Weighted cluster bounds for the Hubbard model on a two-dimensional net with 16-rings and six sites per cell at n = 1

Spin-½ electrons move on an infinite two-dimensional lattice with sites A, B, C, D, E and F in each cell. Each cell's bonds, with the far end's cell offset in brackets, are of three types:
  α: A–D
  β: A–F, D–E, D–B(1,0), A–C(1,1)
  γ: B–E, C–F
Coordination numbers are 3 for A and D, and 2 for B, C, E and F.

  H = −Σ_bonds t T_ij + Σ_sites (U/2) q_i²,

with T_ij = Σ_σ (c†_iσ c_jσ + h.c.) and q_i = n_i − 1. Here t = 1 and U = 8. There is n = 1 electron per site, and e is the ground-state energy per site. How well do clusters of 2 to 8 sites, and stars, bound e from below?

Bounds are rounded outwards (lower ones down, upper ones up), and levels are rounded down unless marked “about”. Unless stated otherwise, gaps and percentages come from the printed numbers.

Single bonds. Sharing each site's terms equally among its bonds writes H as a sum of two-site operators h.
  α, 1 per cell (1 = A, 2 = D): h = −T_12 + (4/3)(q_1² + q_2²). With N = 0 to 4 electrons the lowest levels are 8/3, 1/3, 4/3 − (2/3)√13 ≥ −1.0704, 1/3 and 8/3.
  β, 4 per cell (1 = A, 2 = F): h = −T_12 + (4/3) q_1² + 2 q_2². The levels are 10/3, 5/3 − (1/3)√10 ≥ 0.6125, 5/3 − (1/3)√61 ≥ −0.9368, 5/3 − (1/3)√10 ≥ 0.6125 and 10/3.
  γ, 2 per cell (1 = B, 2 = E): h = −T_12 + 2(q_1² + q_2²). The levels are 4, 1, 2 − 2√2 ≥ −0.8285, 1 and 4.
The minima add, so e ≥ [−1.0704 + 4 × (−0.9368) + 2 × (−0.8285)]/6 = −1.0791.

Stars. Give each site its own terms and half of each of its bonds. Its neighbours then enter through a single orbital 2, with hopping ½√(Σt²).
  A and D: Σt² = 3 × 1², so h = −√0.75 T_12 + 4 q_1², with lowest levels 4, 2 − 0.5√19 ≥ −0.1795, 2 − √7 ≥ −0.6458, 2 − 0.5√19 ≥ −0.1795 and 4 for N = 0 to 4.
  B, C, E and F: Σt² = 2 × 1², so h = −√0.5 T_12 + 4 q_1², with lowest levels 4, 2 − 1.5√2 ≥ −0.1214, 2 − √6 ≥ −0.4495, 2 − 1.5√2 ≥ −0.1214 and 4 for N = 0 to 4.
So e ≥ [2 × (−0.6458) + 4 × (−0.4495)]/6 ≥ −0.5150.

Upper bounds come from trial states. Uncorrelated sites, filled at random so as to minimize just the on-site terms, have energy 0. A Hartree–Fock state in a doubled cell (local spins up to 0.47, hardly any net spin) gives e ≤ −0.2851. Separate strips holding 20/21 of the bonds, in matrix-product states of bond dimension 120, give e ≤ −0.3266. A gap is the distance from a lower bound to −0.3266, relative to the energy 0.3266 gained over the uncorrelated sites.

Anderson's clusters. Averaging a ground state over the lattice's symmetries keeps its energy and gives equivalent terms equal means. The equivalent sites are A ~ D and B ~ C ~ E ~ F. So if a cluster operator h has the same total coefficient, for each type of term, as one cell of H, then 6e = ⟨h⟩, which is at least the lowest level λ of h over all sectors of particle number and Sᶻ. Particle–hole symmetry makes a chemical potential unnecessary. A cluster's means refer to the lowest state of h, or to a mixture if there are several. Several clusters (I, II, …) may share h, and then their λ add. In equal sharing, each of them counts once for every symmetric copy that it has per cell. The table gives the lower bound on e when each total is shared equally, and when the shares are optimized. Sites are named by position, so B10 is site B of cell (1,0).
row | sites | shape | bonds | largest sector | equal weights | optimized | gap | seconds
(a) | A00 D00 E00; A00 C00 F00 | path; path | 1α 1β; 1β 1γ | 9 | −0.6883 | −0.5645 | 73% | 0.1
(b) | A00 B00 D00 E00 | path | 1α 1β 1γ | 36 | −0.7421 | −0.5285 | 62% | <0.1
(c) | A00 B00 D00 E00 F00 | path | 1α 2β 1γ | 100 | −0.6212 | −0.5051 | 55% | 0.2
(d) | A00 B00 D00 E00 B10 | tree | 1α 2β 1γ | 100 | −0.5824 | −0.4292 | 31% | 0.2
(e) | A00 B00 D00 E00 F00 C11 | tree | 1α 3β 1γ | 400 | −0.5580 | −0.4503 | 38% | 0.3
(f) | A00 B00 D00 E00 B10 E10 | tree | 1α 2β 2γ | 400 | −0.5441 | −0.4098 | 25% | 0.2
(g) | A00 B00 D00 E00 F00 B10 C11 | tree | 1α 4β 1γ | 1225 | −0.5896 | −0.4197 | 29% | 1
(h) | A00 B00 D00 E00 B10 D10 E10 | tree | 1α 3β 2γ | 1225 | −0.5244 | −0.3900 | 19% | 1
(i) | A00 B00 C00 D00 E00 F00 B10 C11 | tree | 1α 4β 2γ | 4900 | −0.5015 | −0.4099 | 26% | 8
(j) | A00 A11 C11 D11 F11 A22 C22 F22 | tree | 1α 4β 2γ | 4900 | −0.4923 | −0.3821 | 17% | 8
With equal weights (b) and (g) each lose to some smaller cluster. Optimized, (d) with 5 sites beats every equal-weight row.

Number the sites as listed, from 1. Row (a) has bonds α 12, β 23 in I and β 13, γ 23 in II. Its optimized weights round to
  h on I = −T_12 − 1.32 T_23 − 0.13 q_1² + 5.84 q_2² + 1.84 q_3².
  h on II = −2.68 T_13 − 2 T_23 + 2.29 q_1² − 0.18 q_2² + 14.34 q_3².
With 0, 1, 2, … electrons the lowest levels are about 7.55, 1.17, −1.176, −1.172, −1.176, 1.17, 7.55 on I; 16.45, 1.29, −2.212, −2.214, −2.212, 1.29, 16.45 on II. The proved minima give e ≥ [−1.1756 − 2.2139]/6 ≥ −0.5650. A separate certificate, not shown, has less rounded coefficients, and its own minima over all particle numbers give −0.5645.

Row (d) has bonds α 13, β 34 35, γ 24. Its optimized weights round to
  h = −T_13 − 2.89 T_34 − 1.11 T_35 − 2 T_24 − 0.11 q_1² + 8.11 q_3² + 1.33 q_2² + 13.66 q_4² + 1.01 q_5².
The levels are about 24.00, 8.84, 0.15, −1.38, −2.578, −2.575, −2.578, −1.38, 0.15, 8.84, 24.00. The proved minimum gives e ≥ −2.5779/6 ≥ −0.4297. A separate certificate with less rounded coefficients gives −0.4292.

Row (f) has bonds α 13, β 34 35, γ 24 56. Its optimized weights round to
  h = −T_13 − 4(T_34 + T_35)/2 − 2(T_24 + T_56)/2 + 0.08 q_1² + 7.92 q_3² + 1.16(q_2² + q_6²)/2 + 14.84(q_4² + q_5²)/2.
The levels are about 24.00, 13.39, 5.07, −0.67, −1.60, −2.20, −2.458, −2.20, −1.60, −0.67, 5.07, 13.39, 24.00. The proved minimum gives e ≥ −2.4584/6 ≥ −0.4098.

Row (h) has bonds α 13, β 34 35 67, γ 24 57. In its certificate, h is the sum over rows of the coefficient times the average of the operators.
operators | equal share | mean at equal shares (uncertified) | optimized coefficient, rounded
T_ij on β bonds, total −4:
  T_34 | 1/3 | 0.70 | −1.33
  T_35 | 1/3 | 0.92 | −2.02
  T_67 | 1/3 | 1.21 | −0.65
T_ij on γ bonds, total −2:
  T_24 | 1/2 | 0.79 | −0.36
  T_57 | 1/2 | 0.38 | −1.64
q_i² on A and D, total 8:
  q_1² | 1/3 | 0.06 | 0.18
  q_3² | 1/3 | 0.18 | 7.88
  q_6² | 1/3 | 0.11 | −0.06
q_i² on B, C, E and F, total 16:
  q_2² | 1/4 | 0.05 | 0.11
  q_4² | 1/4 | 0.11 | 3.11
  q_5² | 1/4 | 0.11 | 7.95
  q_7² | 1/4 | 0.13 | 4.83
The terms that leave no choice add −T_13.
The levels are about 24.00, 13.65, 5.93, 1.37, −1.87, −2.16, −2.342, −2.339, −2.342, −2.16, −1.87, 1.37, 5.93, 13.65, 24.00. The proved minimum gives e ≥ −2.3421/6 ≥ −0.3904. A separate certificate with less rounded coefficients gives −0.3900. Equal weights let ⟨T_67⟩ exceed ⟨T_34⟩ by 0.51, and the optimum brings both to about 0.60.

Reweighting (h) gains 0.1344, or 68% of its gap at equal weights. By the unrounded bounds of separate runs, reweighting only q_i² gives 53% of that gain and only T_ij gives 14%.

The gap 0.0634 of (h) splits among the terms of H by the difference of their uncertified means:
term | coefficient per site | mean in the bound | in the best trial state | part of the gap
T_ij on α bonds | −1/6 | 0.67225 | 0.56787 | 0.0174
T_ij on β bonds | −2/3 | 0.60115 | 0.46229 | 0.0926
T_ij on γ bonds | −1/3 | 0.73729 | 0.62455 | 0.0376
q_i² on A and D | 4/3 | 0.10752 | 0.08507 | −0.0299
q_i² on B, C, E and F | 8/3 | 0.08449 | 0.06411 | −0.0543

Result: −0.3821 ≤ e ≤ −0.3266, a gap of 17%. The lower bound comes from row (j), by a separate certificate that is not shown. The best mean-field energy found, −0.2851, is too high by 0.0415 to 0.0970.